Entropy of a three-state model with exclusions up to second neighbours on the square lattice

Each site of the infinite square lattice is in one of the states a, b, c. Nearest neighbours may not form the pairs bb, bc or cc, and diagonal neighbours may not form the pairs bc or cc, in either order. All allowed configurations have weight 1. Bound κ = lim Z^(1/N), where Z sums these weights on a rectangle of N sites with free boundaries. The entropy per site is ln κ.

Bounds are rounded outwards (lower ones down, upper ones up). Gaps and percentages come from the printed numbers.

Let λₙ and μₙ be the growth factors of Z per row on an open strip and on a cylinder, with rows of n sites. Building Z column by column instead uses a matrix S that is symmetric, because the weights are mirror symmetric. Rayleigh's principle for S, with half of a strip as trial vector, gives κ^(n−m) ≥ λₙ/λₘ for odd m < n, and tr Sⁿ gives κⁿ ≤ μₙ for even n (Calkin–Wilf).

Each growth factor is the top eigenvalue of a transfer matrix T. Rows equivalent under spatial symmetry form one class, as do those joined by a slash, which continue alike. Entry (i, j) sums the weights of all rows of class j that can follow one of class i. Rows that are forbidden, or that nothing can follow, are left out.

Strip of 1, on a, b, c: T = [1 1 1; 1 0 0; 1 0 0], so λ₁ = 2.
Strip of 2, on aa, ab, ac: T = [1 2 2; 1 1 0; 1 0 0] has the characteristic factor x³ − 2x² − 3x + 2, so λ₂ ≈ 2.8136. Closing it changes nothing, so μ₂ = λ₂.
Strip of 3, on aaa, aab, aac, aba, aca/bac/cac, bab: T = [1 2 2 1 4 1; 1 1 1 1 0 0; 1 1 1 0 0 0; 1 2 0 0 0 1; 1 0 0 0 0 0; 1 0 0 1 0 0] has the characteristic factor x⁴ − 2x³ − 13x² + 18, so λ₃ ≈ 4.6276.
Cylinder of 3, on aaa, aab, aac: T = [1 3 3; 1 2 0; 1 0 0] has the characteristic factor x² − 2x − 6, so μ₃ = 1 + √7 ≈ 3.6458.
Strip of 4, on aaaa, aaab, aaac, aaba, aaca, abab, abac, acab/acac/caac, baab, baac: T = [1 2 2 2 2 2 2 5 1 2; 1 1 1 2 1 1 1 0 0 0; 1 1 1 1 1 0 0 0 0 0; 1 2 1 1 0 1 0 0 1 1; 1 1 1 0 0 0 0 0 0 0; 1 1 0 1 0 1 0 0 0 0; 1 1 0 0 0 0 0 0 0 0; 1 0 0 0 0 0 0 0 0 0; 1 0 0 2 0 0 0 0 0 0; 1 0 0 1 0 0 0 0 0 0] maps (28, 15, 11, 15, 8, 10, 6, 4, 8, 6) to (198, 108, 77, 108, 54, 68, 43, 28, 58, 43), so 54/8 ≤ λ₄ ≤ 58/8. Numerically, λ₄ ≈ 7.0831.
Cylinder of 4, on aaaa, aaab, aaac, abab, abac/acac: T = [1 4 4 2 6; 1 3 1 1 0; 1 1 1 0 0; 1 2 0 1 0; 1 0 0 0 0] has the characteristic factor x⁴ − 6x³ − 7x² + 42x − 28, so μ₄ ≈ 6.1479.
Cylinder of 6, on aaaaaa, aaaaab, aaaaac, aaabab, aaabac, aaacac, aabaab, aabaac, aacaac/abacac/acacac, ababab, ababac: T = [1 6 6 6 12 6 3 6 11 2 6; 1 5 3 4 4 1 2 2 0 1 1; 1 3 3 1 2 1 0 0 0 0 0; 1 4 1 3 0 0 1 1 0 1 0; 1 2 1 0 0 0 0 0 0 0 0; 1 1 1 0 0 0 0 0 0 0 0; 1 4 0 2 0 0 2 0 0 0 0; 1 2 0 1 0 0 0 0 0 0 0; 1 0 0 0 0 0 0 0 0 0 0; 1 3 0 3 0 0 0 0 0 1 0; 1 1 0 0 0 0 0 0 0 0 0] maps (295, 163, 87, 106, 48, 37, 91, 49, 20, 80, 31) to (4362, 2415, 1284, 1572, 708, 545, 1341, 727, 295, 1182, 458), so 545/37 ≤ μ₆ ≤ 727/49. Numerically, μ₆ ≈ 14.795.

Each eigenvalue lies between a Rayleigh quotient and the largest ratio (Tv)ᵢ/vᵢ of a positive vector (Collatz–Wielandt), and what follows uses those enclosures unrounded, or the exact values. The table takes the best m, and gives the least gap so far in ln κ over the entropy, Δ ≈ 0.448 per site.
n | m | κ ≥ | κ ≤ | gap/Δ | time
2 | 1 | 1.4068 | 1.6774 | 39% | <0.01 s
3 | 1 | 1.5211 | – | 22% | <0.01 s
4 | 3 | 1.5306 | 1.5747 | 6.3% | <0.01 s
5 | 3 | 1.5560 | – | 2.7% | <0.01 s
6 | 5 | 1.5585 | 1.5669 | 1.2% | <0.01 s
7 | 5 | 1.5638 | – | 0.44% | <0.01 s
8 | 7 | 1.5643 | 1.5661 | 0.26% | 0.03 s
9 | 7 | 1.56547 | – | 0.090% | 0.03 s
10 | 9 | 1.56557 | 1.56591 | 0.048% | 0.6 s
11 | 9 | 1.56580 | – | 0.016% | 0.4 s
12 | 11 | 1.565821 | 1.565888 | 0.0096% | 6 s

Parity matters here: λ₃/λ₂ = 1.645 exceeds κ and μ₃^(1/3) = 1.539 is below κ. In ln κ, the row n = 4 lies 5.1% of Δ below the best lower bound and 1.3% above the best upper one, whereas the naive λ₄^(1/4) = 1.631 lies 9.1% above the upper.

Altogether 0.448410 ≤ ln κ ≤ 0.448454. Averaging each interaction independently, like Pauling, gives κ ≈ 3 × (5/9)² × 4/9 = 0.41152, whose logarithm lies 298% of Δ below the lower bound.